A four-state model of the C3–C4 π bond order in thiophenolate, bounded by hand

Thiophenolate, C₆H₅S⁻, is the planar ring C(S)–CH–CH–CH–CH–CH, numbered 1 to 6 in that order, with S7 on C1. The ring atoms lie on a circle in the yz plane, with z pointing from its centre to C1 and numbers increasing from +z towards +y, and outside bonds are radial. Its bonds, and their symmetric copies, are C1–C2 = 1.43, C2–C3 = 1.39, C3–C4 = 1.40, C1–S7 = 1.74 and C–H = 1.09 Å. Take the Coulomb Hamiltonian Ĥ of 8 π electrons (50 more are frozen) in 7 orbitals: π₁² π₂² π₃² π₄² of Hartree–Fock (RHF) in cc-pVDZ, and the 3 virtual π combinations closest to the STO-3G space. A is the C3–C4 π bond order, ½(u†v + v†u) summed over spin, for their atomic p_x orbitals u and v, averaged over its C₂v images. Atomic orbitals are the valence STO-3G functions, projected on the active orbitals and Löwdin-orthogonalized.

Keep only the RHF determinant Φ and the normalized parts π₃² → π₅² of ĤΦ, π₄ → π₆ of AΦ and π₂ π₃ → π₅ π₆ of ĤΦ. In that order, rounding defines a finite model. With rows separated by semicolons, the energy above Φ's, in 0.01 Eh, is
H = [0, 8, 0, 7; 8, 69, 0, 0; 0, 0, 32, 3; 7, 0, 3, 81],
and A = 0.6433 + 0.01B, with
B = [0, 0, 7, 0; 0, 0, 0, 0; 7, 0, −19, 0; 0, 0, 0, −29].
Enclose ⟨B⟩ in the lowest eigenvector ψ of H, whose eigenvalue is E₀. Bounds are rounded outwards.

The bounds on s² and 2sΔ, and the second proof's energy U, are rounded up before they are used. Widths and the percentage come from the printed numbers.

Without its first row and column, H has Gershgorin discs that start at 69, 32 − 3 = 29 and 81 − 3 = 78. By interlacing, its second eigenvalue is at least β = 29. The discs of B give −29 ≤ B ≤ 7. A trial vector with mean energy U and variance σ² is within an angle of ψ whose sine s obeys s² ≤ σ²/(σ² + (β − U)²). If B has mean b and variance Δ² in it, splitting ψ along and across it gives b − 2sΔ − s²(b + 29) ≤ ⟨B⟩ ≤ b + 2sΔ + s²(7 − b).

Φ itself has U = b = 0, σ² = 8² + 7² = 113 and Δ² = 7² = 49. So s² ≤ 113/(113 + 29²) ≈ 0.119, 2sΔ ≤ 4.83, and ⟨B⟩ lies in [−9, 6].

First-order perturbation theory gives (1, −8/69, 0/32, −7/81), and 20 times that rounds to v = (20, −2, 0, −2). Then v·v = 408, Hv = (−30, 22, −6, −22) and Bv = (0, 0, 140, 58), so U = −600/408 ≈ −1.47059, σ² = 1904/408 − U² ≈ 2.5040, b = −116/408 ≈ −0.284 and Δ² = 22964/408 − b² ≈ 56.20. So s² ≤ 2.5040/(2.5040 + 30.471²) ≈ 0.00269, 2sΔ ≤ 0.778, and ⟨B⟩ lies in [−1.2, 0.6].

Correcting each entry but the first by its residual over H_ii − U gives (20, −2 − 19.1/70.5, 6/33.5, −2 + 24.9/82.5), and 5 times that rounds to v = (100, −11, 1, −8). Then v·v = 10186, Hv = (−144, 41, 8, 55) and Bv = (7, 0, 681, 232), so U = −15283/10186 ≈ −1.500393, σ² = 25506/10186 − U² ≈ 0.25285, b = −475/10186 ≈ −0.047 and Δ² = 517634/10186 − b² ≈ 50.82. So s² ≤ 0.25285/(0.25285 + 30.5²) ≈ 0.000272, 2sΔ ≤ 0.236, and ⟨B⟩ lies in [−0.30, 0.20].

A second proof needs no gap. If H + λB − L is positive, its mean in ψ gives λ⟨B⟩ ≥ L − E₀ ≥ L − U, with U = −1.5003 from the last v. Each L is just under the lowest eigenvalue of H + λB, found numerically, at the best of 12 round λ of each sign. For λ = 0.05 and L = −1.5124 that matrix is [1.5124, 8, 0.35, 7; 8, 70.5124, 0, 0; 0.35, 0, 32.5624, 3; 7, 0, 3, 81.0624]. Eliminating from the last row up, exactly but shown rounded, leaves [0.90793, 8, 0.09094; 8, 70.5124, 0; 0.09094, 0, 32.45137], then [0.90767, 8; 8, 70.5124], and finally 0.90767 − 8²/70.5124 ≈ 3×10⁻⁵. All pivots are positive, so ⟨B⟩ ≥ (−1.5124 + 1.5003)/0.05 = −0.242.

For λ = −0.05 and L = −1.502 that matrix is [1.502, 8, −0.35, 7; 8, 70.502, 0, 0; −0.35, 0, 34.452, 3; 7, 0, 3, 83.952]. Eliminating from the last row up, exactly but shown rounded, leaves [0.91833, 8, −0.60014; 8, 70.502, 0; −0.60014, 0, 34.3448], then [0.90785, 8; 8, 70.502], and finally 0.90785 − 8²/70.502 ≈ 7×10⁻⁵. All pivots are positive, so ⟨B⟩ ≤ (−1.502 + 1.5003)/(−0.05) = 0.034.

The second proof's interval is 1.8 times narrower than the first proof's best. Together they put ⟨B⟩ in [−0.242, 0.034], and this model's ⟨A⟩ in [0.64088, 0.64364]. Diagonalization (uncertified) gives E₀ = −1.5036, a second eigenvalue of 31.8 against β = 29, and ⟨B⟩ = −0.102, of whose size the width is 271%. With all ¹A₁ states of these orbitals, ⟨A⟩ would be 0.613; the bounds cover neither the truncation nor the rounding.